Testing a local energy checked on a grid for an exponential well

(a) A particle in three dimensions has H = −∇² + V with V = −8e^(−r) (ħ²/2m = 1). E₀ is its lowest energy. The ground state has no node, so work among s states. On u = rψ, with u(0) = 0, H acts as −u″ + Vu. Put z = 1 − e^(−r) ∈ (0, 1), so that z′ = 1 − z and V = 8z − 8. Let C be the least value of Hξ/ξ at z = 1/4, 1/2 and 3/4, where ξ > 0 stands for u and has −ξ′/ξ = 9z/4 − 3/(4z). Prove or refute the claim E₀ ≥ C.
(b) As in (a), with V = −12e^(−r) (which becomes 12z − 12) and −ξ′/ξ = 11z/4 − 3/(4z).

Bounds are rounded outwards (lower ones down, upper ones up), and in the proof C is rounded towards E₀. Gaps and percentages come from the rounded numbers as printed.

(a) The local energy is 8z − 8 + (3/(4z²) − 3/(4z) + 9/4 − 9z/4) − (9/(16z²) − 27/8 + 81z²/16) = 3/(16z²) − 3/(4z) − 19/8 + 23z/4 − 81z²/16, with the values
  z = 1/4: 3 − 3 − 19/8 + 23/16 − 81/256 = −321/256
  z = 1/2: 3/4 − 3/2 − 19/8 + 23/8 − 81/64 = −97/64
  z = 3/4: 1/3 − 1 − 19/8 + 69/16 − 729/256 = −1211/768
so C = −1211/768 < −1.5768. But as z → 1 it tends to 3/16 − 3/4 − 19/8 + 23/4 − 81/16 = −9/4, which is lower, so Barta's inequality with ξ does not give C.

For real W(r), integrating ‖u′ + Wu‖² by parts gives H = A†A + U, with A = d/dr + W and U = V + W′ − W² (it is enough to treat u that vanish near r = 0). As A†A ≥ 0, E₀ ≥ inf U, and a number lies under U if the difference can be written with no negative term. With W = a/z + bz + kz², U = −(a² + a)/z² + a/z − 2ab + b − 8 + (−2ak − b + 2k + 8)z − (b² + 2k)z² − 2bkz³ − k²z⁴, and inf U is largest near a = −0.875, b = 3.01 and k = −0.973. For W = −17/(20z) + 59z/20 − 19z²/20,
  W′ = 17/(20z²) − 17/(20z) + 59/20 − 97z/20 + 19z²/10 and W² = 289/(400z²) − 1003/200 + 323z/200 + 3481z²/400 − 1121z³/200 + 361z⁴/400
  U = 51/(400z²) − 17/(20z) − 7/200 + 307z/200 − 2721z²/400 + 1121z³/200 − 361z⁴/400
  z²(U + 25/16) = 51/400 − 17z/20 + 611z²/400 + 307z³/200 − 2721z⁴/400 + 1121z⁵/200 − 361z⁶/400 = (z − 1/3)²[(z − 2/3)²[z(19/5 − 361z/400) + 1441/900] + (1/2)(z − 59/72)² + 2759/259200] + (29/2916 − 11z/2700) ≥ 0
so E₀ ≥ −25/16 = −1.5625. That exceeds C, so the claim is true here.

Upper bound. The mean energy of any trial state is at least E₀. The state u = z e^(−ar) has ⟨zⁿ⁺¹⟩/⟨zⁿ⟩ = (n + 3)/(2a + n + 3), and kinetic energy a(a + 1). So ⟨H⟩ = a(a + 1) − 8 + 24/(2a + 3), which has a minimum near a = 0.719, and a = 2/3 gives E₀ ≤ 10/9 − 8 + 72/13 = −158/117 < −1.3504.

A more flexible state does better. Take u = (1 + 13z/5)φ with φ = z e^(−11r/10), so that u′/φ = 1/z + 31/10 − 403z/50. Averaging over the normalized φ², ⟨zⁿ⁺¹⟩/⟨zⁿ⟩ = 5(n + 3)/(5n + 26), so ⟨1/z²⟩ = 168/25, ⟨1/z⟩ = 21/10, ⟨z⟩ = 15/26, ⟨z²⟩ = 150/403 and ⟨z³⟩ = 625/2418. Then
  norm = ⟨1 + 26z/5 + 169z²/25⟩ = 1 + 3 + 78/31 = 202/31
  kinetic = ⟨1/z² + 31/(5z) − 651/100 − 12493z/250 + 162409z²/2500⟩ = 168/25 + 651/50 − 651/100 − 2883/100 + 1209/50 = 429/50
  potential = ⟨−8 − 168z/5 − 312z²/25 + 1352z³/25⟩ = −8 − 252/13 − 144/31 + 1300/93 = −704/39
and E₀ ≤ (429/50 − 704/39)/(202/31) < −1.4535.

So −1.5625 ≤ E₀ ≤ −1.4535, a gap of 7.5% of the binding energy. Numerically (uncertified) E₀ ≈ −1.45735. On the same scale the lower bound misses it by 7.2%, and the upper bounds −1.3504 and −1.4535 by 7.3% and 0.26%. C ≈ −1.57682 lies below the numerical E₀ by 8.2% of that scale.

(b) The local energy is 12z − 12 + (3/(4z²) − 3/(4z) + 11/4 − 11z/4) − (9/(16z²) − 33/8 + 121z²/16) = 3/(16z²) − 3/(4z) − 41/8 + 37z/4 − 121z²/16, with the values
  z = 1/4: 3 − 3 − 41/8 + 37/16 − 121/256 = −841/256
  z = 1/2: 3/4 − 3/2 − 41/8 + 37/8 − 121/64 = −201/64
  z = 3/4: 1/3 − 1 − 41/8 + 111/16 − 1089/256 = −2387/768
so C = −841/256 < −3.285. But as z → 1 it tends to 3/16 − 3/4 − 41/8 + 37/4 − 121/16 = −4, which is lower, so Barta's inequality with ξ does not give C.

With W = a/z + bz + kz², U = −(a² + a)/z² + a/z − 2ab + b − 12 + (−2ak − b + 2k + 12)z − (b² + 2k)z² − 2bkz³ − k²z⁴, and inf U is largest near a = −0.885, b = 3.86 and k = −1.37. For W = −7/(8z) + 31z/8 − 3z²/2,
  W′ = 7/(8z²) − 7/(8z) + 31/8 − 55z/8 + 3z² and W² = 49/(64z²) − 217/32 + 21z/8 + 961z²/64 − 93z³/8 + 9z⁴/4
  U = 7/(64z²) − 7/(8z) − 43/32 + 5z/2 − 769z²/64 + 93z³/8 − 9z⁴/4
  z²(U + 25/8) = 7/64 − 7z/8 + 57z²/32 + 5z³/2 − 769z⁴/64 + 93z⁵/8 − 9z⁶/4 = (z − 1/4)²[z(z − 2/3)²(15/2 − 9z/4) + (35/8)(z − 461/840)² + 271/322560] + (729/5120)(z − 47/108)² ≥ 0
so E₀ ≥ −25/8 = −3.125. That exceeds C, so the claim is true here.

Upper bound. The state u = z e^(−ar) has ⟨zⁿ⁺¹⟩/⟨zⁿ⟩ = (n + 3)/(2a + n + 3), and kinetic energy a(a + 1). So ⟨H⟩ = a(a + 1) − 12 + 36/(2a + 3), which has a minimum near a = 0.972, and a = 1 gives E₀ ≤ 2 − 12 + 36/5 = −14/5 = −2.8.

A more flexible state does better. Take u = (1 + 7z/2)φ with φ = z e^(−3r/2), so that u′/φ = 1/z + 9/2 − 49z/4. Averaging over the normalized φ², ⟨zⁿ⁺¹⟩/⟨zⁿ⟩ = (n + 3)/(n + 6), so ⟨1/z²⟩ = 10, ⟨1/z⟩ = 5/2, ⟨z⟩ = 1/2, ⟨z²⟩ = 2/7 and ⟨z³⟩ = 5/28. Then
  norm = ⟨1 + 7z + 49z²/4⟩ = 1 + 7/2 + 7/2 = 8
  kinetic = ⟨1/z² + 9/z − 17/4 − 441z/4 + 2401z²/16⟩ = 10 + 45/2 − 17/4 − 441/8 + 343/8 = 16
  potential = ⟨−12 − 72z − 63z² + 147z³⟩ = −12 − 36 − 18 + 105/4 = −159/4
and E₀ ≤ (16 − 159/4)/8 = −95/32 < −2.968.

So −3.125 ≤ E₀ ≤ −2.968, a gap of 5.3% of the binding energy. Numerically (uncertified) E₀ ≈ −2.9766. On the same scale the lower bound misses it by 5.0%, and the upper bounds −2.800 and −2.968 by 5.9% and 0.29%. C ≈ −3.2852 lies below the numerical E₀ by 10% of that scale.